Gap of an XYZ ferromagnet at its factorizing field on the diamond lattice

Spins ½ sit on the diamond lattice (each site has 4 neighbours). H sums a term h over the bonds: P + 3Q, where P projects on 2|↑↑⟩ − 3|↓↓⟩ and Q on the singlet. Bound the least nonzero level Δ in the limit of large tori.

All bounds are rounded outwards (lower ones down, upper ones up). The percentage width comes from the printed bounds.

In Pauli matrices, h = 1 − (51/52)XX′ − (27/52)YY′ − (1/2)ZZ′ − (5/52)(Z + Z′). The two uniform products of |↑⟩ ± (√6/3)|↓⟩ have zero energy, and overlap by 1/5 per site.

Upper bounds. Call one ground state's spin 0 and the orthogonal spin 1. Then h gives 01 the energy 51/26 and 11 the energy 1/13, with amplitude −27/26 for 01 ↔ 10 and −√6/13 for 01 ↔ 11. Waves of a few flips become orthogonal to both ground states on large tori. One flip spread evenly over all sites costs 4 × 12/13 = 48/13. The normalized uniform waves of one flip and two on bonds have the matrix [[48/13,−4√3/13], [−4√3/13,154/13]], whose lowest level gives Δ ≤ 3.66. Bloch waves of all configurations within 1 move of one flip (6 per cell, 0.02 s) give 3.66, and 99.6% of the best one's weight is on single flips. Allowing up to 4 moves gains nothing in the first 3 digits.

Lower bounds come from H² ≥ γH. In H², products of disjoint bonds are ≥ 0, and adjacent ones obey {h,h′} ≥ −c(h + h′), with c set by the worse parity sector of three spins:
on ↓↑↑, ↑↓↑, ↑↑↓, ↓↓↓: h + h′ = [[47,−39,0,−12], [−39,78,−39,0], [0,−39,47,−12], [−12,0,−12,36]]/26, {h,h′} = [[624,−1833,1665,−684], [−1833,3042,−1833,936], [1665,−1833,624,−684], [−684,936,−684,648]]/676, c = 0.8519 ≤ 0.852
Also h ≤ h² ≤ 3h. So each bond is left with γ = 1 − 6 × 0.852 ≈ −4.1, which proves nothing.

Knabe's argument squares the star of bonds at each site, which counts each adjacent pair once and each h² twice. The star of 4 has gap ≥ 1.215 (a root of 676x⁴ − 13260x³ + 82865x² − 174930x + 112536). Then each bond is left with γ = 1.215 + 1.215 − 3 ≈ −0.57, which proves nothing.
The hexagons of bonds have gap ≥ 1.669. Square each instead, with weight 1/2 so that no product is overcounted, correct the count of h², and pay c for the adjacent pairs left over. Then each bond is left with γ = 3 × 1.669 − 6 ≈ −0.99, which proves nothing.

A semidefinite program instead splits H² − γH, sharing out its nearby products and each P and Q among clusters so that every cluster's operator is ≥ 0:
clusters added | shapes so far | unknown weights | Δ ≥ | seconds
three connected sites | 1 | 2 | fails (≈ −2.5) | 0.01
a site with its neighbours and all their mutual bonds | 2 | 5 | 1.14 | 0.03
loops of 6 sites | 3 | 10 | 3.34 | 0.08
all connected sets of 4 | 6 | 25 | 3.34 | 0.1
all connected sets of 5 | 12 | 87 | 3.37 | 0.2
Without the products of disjoint bonds, the last row would give 1.14.

So 3.37 ≤ Δ ≤ 3.66, a width of 7.9% of the upper bound.